Random pinning in a harmonic lattice of corner-sharing octahedra: the zero-point energy

Atoms of mass 1 on the infinite lattice of corner-sharing octahedra (the anion sites of a cubic perovskite) have one displacement x each. A site has 8 neighbours. A bond costs ½K(x_i − x_j)², with K = 1, and each site has a tether ½x². Independently, with probability 1/5, each tether is removed.
Bound the quantum ground-state energy per atom, e, with ħ = 1.

Bounds and ranges, including those in percent, are rounded outwards (lower ends down, upper ends up). Gaps and other percentages come from the printed bounds.

Let ξ = 1 or 0 be the factor on a tether's stiffness, so that ξ_k = ⟨ξᵏ⟩ = 0.8 for every k ≥ 1. With D the force-constant matrix in mass-weighted coordinates, e = ½ tr √D per atom. This is 1.476657 to 1.476658 if every ξ = 1, and 1.384193 to 1.384222 if every ξ = 0. It is jointly concave in the ξ's and, as a trace norm, jointly convex in their square roots. By Jensen's inequality, the uniform crystal with ξ = 0.8 gives e ≤ 1.4589, and that with ξ = 0.64 = ⟨√ξ⟩² gives e ≥ 1.4443. Raising one ξ lowers D^(−1/2), and with it the slope of e in any other, so e is also concave in the probability. Two pure domains thus give e ≥ 4/5 × 1.476657 + 1/5 × 1.384193 ≥ 1.4581.

At most μ₀ = 1 mode per atom can have ω > 0. The moments μ_k = tr Dᵏ per atom are sums over closed walks on the atoms. Staying has the weight (8 + ξ)/m, and stepping along a bond −K/m. Using one tether j times brings a factor ξ_j:
μ₁ = 8 + ξ₁ = 8.8
μ₂ = 72 + 16ξ₁ + ξ₂ = 85.6
μ₃ = 688 + 216ξ₁ + 24ξ₂ + ξ₃ = 880.8
μ₄ = 6824 + 2752ξ₁ + 416ξ₂ + 16ξ₁² + 32ξ₃ + ξ₄ = 9395.04

Now 2e sums ω over the modes, and μ_k sums ω²ᵏ. By Hölder's inequality, e ≤ ½√(μ₀μ₁) ≤ 1.4833 and e ≥ ½√(μ₁³/μ₂) ≥ 1.4107. Polynomials that are nonnegative for ω ≥ 0 and have no odd power beyond ω, summed over the modes, do better:
(ω − 3)⁴(ω² + 12ω + 45) = ω⁶ − 45ω⁴ + 1215ω² − 3888ω + 3645 ≥ 0, so 7776e ≤ 3645μ₀ + 1215μ₁ − 45μ₂ + μ₃, or e ≤ 1.4617.
ω(ω − 3)⁴(ω³ + 12ω² + 52.2ω + 86.4) = ω⁸ − 37.8ω⁶ + 567ω⁴ − 5103ω² + 6998.4ω ≥ 0, so 13996.8e ≥ 5103μ₁ − 567μ₂ + 37.8μ₃ − μ₄, or e ≥ 1.4482.

Such polynomials with n double roots need the moments up to μ_2n, and the best roots are Gauss nodes. The moments are exact, from an expansion in the fluctuations of ξ with the listed number of terms.
n | μ_2n/μ_(2n−1) | terms | e ≥ | e ≤ | gap/upper bound | seconds from n − 1 to n
2 | 10.7 | 56 | 1.4510 | 1.4602 | 0.63% | 0.003
3 | 11.2 | 256 | 1.45673 | 1.45863 | 0.13% | 0.005
4 | 11.5 | 1148 | 1.45787 | 1.45839 | 0.036% | 0.01
5 | 11.7 | 5028 | 1.458189 | 1.458344 | 0.011% | 0.03
6 | 11.9 | 21790 | 1.458284 | 1.458333 | 0.0034% | 0.2
8 | 12.1 | 394714 | 1.458323 | 1.458329 | 0.00041% | 4
In all, 1.458323 ≤ e ≤ 1.458329.

The random mixture lies 0.010% to 0.012% above two pure domains. At other probabilities, with n = 8:
probability | μ₁ | μ₂ | e ≥ | e ≤ | excess over domains
0.1 | 8.9 | 87.3 | 1.467497 | 1.467502 | 0.005% to 0.007%
0.25 | 8.75 | 84.75 | 1.453730 | 1.453737 | 0.012% to 0.014%
0.5 | 8.5 | 80.5 | 1.430691 | 1.430710 | 0.017% to 0.020%
0.75 | 8.25 | 76.25 | 1.407508 | 1.407557 | 0.012% to 0.018%
0.9 | 8.1 | 73.7 | 1.393504 | 1.393590 | 0.002% to 0.011%